Two strictly correlated electrons in a double dot

In the continuous plane, the density ρ is a sum of normalized Gaussians ∝ exp(−a|r − R|²) with centres R on the z axis: weight 1.75 with a = 1 at z = 0 and weight 0.25 with a = 1 at z = 2. At distance d the two electrons repel with 1/d. V is the least mean repulsion of any plan, a joint distribution of their positions with density ρ.

Bounds on V are rounded outwards (lower ones down, upper ones up). Percentages come from the printed numbers.

Let s be the distance from the z axis. Each electron has ⟨z⟩ = 0.25, a variance of 0.9375 in z, and ⟨s²⟩ = 0.5000. The mean d² is at most 4(0.9375 + 0.5000), which would need a fixed centre of mass. As 1/d is falling and convex in d², V ≥ 0.417, which misses by 16% of V (in percentages, the best upper bound below stands for V). Independent electrons would repel by 1.11 (uncertified).

Putting them on opposite sides of the axis keeps ρ and maximizes d² = (z − z′)² + (s + s′)², which leaves a transport problem in the half-plane of (z, s). On a mesh, a plan that pairs cells gives an upper bound. A bilinear Kantorovich potential with u(r) + u(r′) ≤ 1/d everywhere gives V ≥ ∫ρu. Both allow for the curvature of 1/d, at most 2/d³, inside the cells, and for the density beyond the mesh.
cells | V ≥ | V ≤ | gap/V | time
18×6 | 0.437 | 0.506 | 14% | 0.2 s
30×10 | 0.4827 | 0.4981 | 3.1% | 0.3 s
48×16 | 0.4913 | 0.4959 | 0.93% | 2 s
72×24 | 0.49346 | 0.49521 | 0.35% | 15 s
108×36 | 0.49418 | 0.49490 | 0.15% | 140 s

Moving the dots, with their shapes fixed (72×24 cells):
centres | V ≥ | V ≤
0, 0.5 | 0.5584 | 0.5608
0, 1 | 0.5394 | 0.5416
0, 3 | 0.4609 | 0.4627

The rest is uncertified, from the finest mesh. For an electron at a given z, the table has the density per unit length, the mean number to its left, its partner's mean position and distance, u on and off the axis, and half the Hartree potential on the axis, which an independent partner would give. Only the potentials' slopes are comparable.
z | per length | number to the left | partner's z | distance | u, s = 0 | u, s = 0.6 | ½v_H
−1 | 0.36 | 0.14 | 0.6 | 1.9 | 0.223 | 0.177 | 1.04
−0.5 | 0.77 | 0.42 | 1.0 | 1.9 | 0.359 | 0.297 | 1.43
0 | 0.99 | 0.88 | 1.1 | 2.2 | 0.446 | 0.365 | 1.62
0.5 | 0.78 | 1.33 | −0.7 | 1.9 | 0.416 | 0.328 | 1.47
1 | 0.42 | 1.63 | −0.6 | 1.9 | 0.273 | 0.221 | 1.14
1.5 | 0.21 | 1.78 | −0.4 | 2.1 | 0.140 | 0.109 | 0.87
2 | 0.16 | 1.87 | −0.2 | 2.4 | 0.035 | 0.015 | 0.70
2.5 | 0.11 | 1.94 | −0.04 | 2.7 | −0.048 | −0.060 | 0.56

The plan has a correlation coefficient of −0.44 along the axis and −0.65 across it. Its mean d² is 4.346, against the limit of 5.75, and d has mean 2.060 and spread 0.32. With 1.63 electrons below z = 1, both lie on one side of it with probability 0.63; the least possible is 0.63, and independence gives 0.70.